Closed-form bounds for heptaphene in the Hubbard model

The molecule is C₃₀H₁₈, with the SMILES c1ccc2cc3cc4c(ccc5cc6cc7ccccc7cc6cc54)cc3cc2c1. Its 30 carbons, numbered in that order, have one π orbital each, and the 36 bonds are 1–2–…–25, 26–27–28–29–30, 1–30, 4–29, 6–27, 8–25, 9–26, 12–25, 14–23 and 16–21. The Hamiltonian is H = −t Σ hᵢⱼ + U Σ nᵢ↑nᵢ↓, where hᵢⱼ = Σσ (c†ᵢσ cⱼσ + h.c.) hops along a bond. Here t = 1 and U = 3, so energies are in units of t.

We bracket E₀, the lowest energy of this finite lattice model with 30 π electrons, from the bond graph and its spectrum. Working figures are rounded, while bounds come from interval arithmetic.

Bounds are rounded outwards (lower ones down, upper ones up), and working figures to the nearest. Gaps and percentages come from the printed bounds.

The graph is bipartite, with the 15 atoms 1, 3, 5, 7, 9, 11, 13, 15, 17, 19, 21, 23, 25, 27 and 29 on one sublattice and 15 on the other, so by Lieb's theorem the ground state has spin 0. Its adjacency matrix A has no zero eigenvalues, and the eigenvalues are ±x, where y = x² solves y¹⁵ − 36y¹⁴ + 576y¹³ − … − 289 = 0. So x = 2.5403, 2.4057, 2.2399, 1.9758, 1.7267, 1.5177, 1.4587, 1.3538, 1.2592, 1.1162, 1.0672, 0.8820, 0.7795, 0.3617 and 0.3256. Dropping the repulsion gives E₀ ≥ −2Σx ≥ −42.021.

Langer and Mattis's bound splits H − 22.5 by spin, into two copies of Tσ + 0.75Σsᵢ(nᵢσ − ½), where Tσ is one spin's hopping and sᵢ = 2nᵢ,−σ − 1 = ±1 is conserved. With s the diagonal matrix of those signs, each is at least −½tr√(A² + 0.5625 − 0.75(As + sA)). Changing sign on one sublattice reverses only the last term, so by concavity it can be dropped:
E₀ ≥ 22.5 − tr√(A² + 0.5625) ≈ 22.5 − 2(2.6487 + 2.5199 + 2.3621 + 2.1134 + 1.8825 + 1.6929 + 1.6402 + 1.5477 + 1.4656 + 1.3448 + 1.3044 + 1.1578 + 1.0817 + 0.8327 + 0.8176) = −26.3240, and the certified bound is E₀ ≥ −26.325.

Counting closed walks avoids the eigenvalues. From tr A² = 72, Jensen's inequality gives E₀ ≥ 22.5 − 30√(12/5 + 0.5625) ≥ −29.136. The graph has 36 bonds, 54 two-bond paths, 79 three-bond paths, 12 three-armed stars and seven 6-cycles, so tr A⁴ = 2×36 + 4×54 = 288 and tr A⁶ = 2×36 + 12×54 + 6×79 + 12×12 + 12×7 = 1422. The Gauss rule with these moments of y = x² has nodes at the roots of 32y² − 203y + 180, 1.0657 and 5.2780, with weights 20.4973 and 9.5027. It can only overestimate √(y + 0.5625), whose fourth derivative is negative, so E₀ ≥ −26.621, which recovers 89% of the 2.811 that Jensen lost.

For upper bounds, let the two spins fill the negative levels of −A with opposite staggered potentials ±Δ. At Δ = 0.8, with ω = √(x² + Δ²), each eigenvalue ±x contributes −x²/ω to the hopping energy and Δ/ω to the total staggered moment.

x | eigenvalues | ω | x²/ω | Δ/ω
2.5403 | 2 | 2.6633 | 2.4230 | 0.3004
2.4057 | 2 | 2.5352 | 2.2828 | 0.3156
2.2399 | 2 | 2.3785 | 2.1094 | 0.3363
1.9758 | 2 | 2.1316 | 1.8314 | 0.3753
1.7267 | 2 | 1.9030 | 1.5667 | 0.4204
1.5177 | 2 | 1.7156 | 1.3426 | 0.4663
1.4587 | 2 | 1.6637 | 1.2790 | 0.4809
1.3538 | 2 | 1.5725 | 1.1655 | 0.5087
1.2592 | 2 | 1.4918 | 1.0629 | 0.5363
1.1162 | 2 | 1.3733 | 0.9072 | 0.5825
1.0672 | 2 | 1.3338 | 0.8539 | 0.5998
0.8820 | 2 | 1.1908 | 0.6533 | 0.6718
0.7795 | 2 | 1.1170 | 0.5440 | 0.7162
0.3617 | 2 | 0.8780 | 0.1490 | 0.9112
0.3256 | 2 | 0.8637 | 0.1227 | 0.9262

The hopping energy is −36.5868, and the moment per atom is m = 0.54319. Each atom's double occupancy is (1 − mᵢ²)/4, and uneven moments only lower the total, so this spin-density wave's repulsion is at most 22.5(1 − m²) ≈ 15.8613, and E₀ ≤ −20.725. A self-consistent unrestricted determinant reaches −20.812, with |n↑ − n↓| = 0.63 (5, 13, 15, 22, 26, 28), 0.62 (7, 24), 0.60 (3, 10, 11, 17, 20, 30), 0.57 (1, 2, 18, 19), 0.48 (8, 25), 0.47 (6, 9, 12, 14, 23, 27) and 0.46 (4, 16, 21, 29) on the atoms in brackets.

The free determinant Φ can also be mixed with Σ(nᵢ↑ − ½)(nᵢ↓ − ½)Φ. Φ's bond orders pᵢⱼ = (sign A)ᵢⱼ are 0.585 (1–2), 0.737 (1–30), 0.737 (2–3), 0.535 (3–4), 0.607 (4–5), 0.481 (4–29), 0.601 (5–6), 0.555 (6–7), 0.468 (6–27), 0.668 (7–8), 0.487 (8–9), 0.432 (8–25), 0.481 (9–10), 0.648 (9–26), 0.791 (10–11), 0.562 (13–14), 0.597 (14–15), 0.609 (15–16) and 0.535 (16–17) up to symmetry. Before rounding, they have Σp⁴ = 4.962 over all pairs and Σp³ = 7.668 over bonds. By Wick's theorem the new state has norm² v = (30 + 2×4.962)/16 = 2.495, and lies (42.020 + 2×7.668)/(4v) = 5.747 above Φ. This two-state mixture has about −19.520 + 2.8735 − √(2.8735² + 9v), and gives E₀ ≤ −22.188.

A product of singlets puts the six-electron ground state on the hexagons {1, 2, 3, 4, 29, 30}, {6, 7, 8, 9, 26, 27}, {12, 13, 14, 23, 24, 25} and {16, 17, 18, 19, 20, 21} (at most −4.4333 each) and the two-electron one on 10–11 (1.5 − √6.25 = −1.0000), and leaves one electron on each of atoms 5, 15, 22 and 28. The other 11 bonds average to zero, so E₀ ≤ −18.733.

With the two-state mixture, −26.325 ≤ E₀ ≤ −22.188, a gap of 19% of that state's binding energy from separate atoms. The ground state is also a trial state at any other U′, with energy E₀ + (U′ − 3)D, where D = Σ⟨nᵢ↑nᵢ↓⟩. Langer and Mattis's bound is −38.506 at U′ = 0.5 and −15.063 at U′ = 8, so (−15.063 + 22.188)/5 ≤ D ≤ (−22.188 + 38.506)/2.5. The mean double occupancy D/30 therefore lies between 0.047 and 0.218.